Energy bounds for the spin-½ transverse-field Ising chain with bonds from the substitution A → AB, B → BAAA

An infinite chain has spins Sₙ of length ½ (ħ = 1). A bond of type A adds −SˣₙSˣₙ₊₁ to H, and one of type B adds −0.5 SˣₙSˣₙ₊₁. Each site adds −0.75 Sᶻₙ. The letters are those of the infinite word that A → AB, B → BAAA generates. Bound the ground-state energy per site, e.

Bounds are rounded outwards (lower ones down, upper ones up). Gaps come from the printed bounds.

The word begins ABBAAABAAAABABABBAAAABAB. The letter counts transform by [[1, 3], [1, 1]], with leading eigenvalue 1 + √3, so A and B have frequencies (3 − √3)/2 and (−1 + √3)/2. Counting longer words in the substituted ones gives theirs likewise. Share each term equally among the windows of three spins that hold it. H is the sum of the windows' operators, so e is at least the mean of their lowest levels.

bonds | frequency | operator | lowest level
AA | (−1 + √3)/2 | −0.5 Sˣ₁Sˣ₂ − 0.5 Sˣ₂Sˣ₃ − 0.25 Sᶻ₁ − 0.25 Sᶻ₂ − 0.25 Sᶻ₃ | −0.4367
AB | 2 − √3 | −0.5 Sˣ₁Sˣ₂ − 0.25 Sˣ₂Sˣ₃ − 0.25 Sᶻ₁ − 0.25 Sᶻ₂ − 0.25 Sᶻ₃ | −0.4130
BA | 2 − √3 | −0.25 Sˣ₁Sˣ₂ − 0.5 Sˣ₂Sˣ₃ − 0.25 Sᶻ₁ − 0.25 Sᶻ₂ − 0.25 Sᶻ₃ | −0.4130
BB | (−5 + 3√3)/2 | −0.25 Sˣ₁Sˣ₂ − 0.25 Sˣ₂Sˣ₃ − 0.25 Sᶻ₁ − 0.25 Sᶻ₂ − 0.25 Sᶻ₃ | −0.3906

So e ≥ −0.4195.

From above, cut the chain into blocks in symmetrized ground states, so that cut bonds average to zero. For example, open blocks have ground energies −0.791 for A, −0.760 for B, −1.626 for AAA, −1.594 for AAB, −1.593 for ABA, −1.562 for ABB and −1.562 for BAB. Optimized cuts give e ≤ −0.391 for blocks of up to 2 spins, −0.3992 for 4, −0.4035 for 6, −0.4037 for 8, −0.4043 for 10, −0.4046 for 12 and −0.4047 for 14. With up to six, the main blocks are BAAAA (37% of the spins), ABABA (22%) and AAAA (18%). After 7 substitutions A and B become blocks of 896 and 1552 spins that tile the chain with the frequencies of A and B. On them, matrix-product states of bond dimension 16 have energies of at most −363.46 and −629.55, so the mean energy over the mean length gives e ≤ −0.40564.

In the optimized lower bounds below, each window may pass to the next any operator on their common spins, which can beat the shares printed above. A gap is the distance to −0.40564, as a fraction of |e| ≈ 0.40564.

spins | words | equal shares | gap | optimized | gap | time
3 | 4 | −0.4195 | 3.4% | −0.4121 | 1.6% | 0.07 s
4 | 7 | −0.4153 | 2.4% | −0.4079 | 0.56% | 0.2 s
5 | 11 | −0.4130 | 1.8% | −0.40638 | 0.18% | 0.4 s
6 | 15 | −0.4116 | 1.5% | −0.40592 | 0.069% | 6 s

Hence −0.40592 ≤ e ≤ −0.40564. The lower bound comes from the optimized windows of six spins in this table, by a separate certificate that is not printed.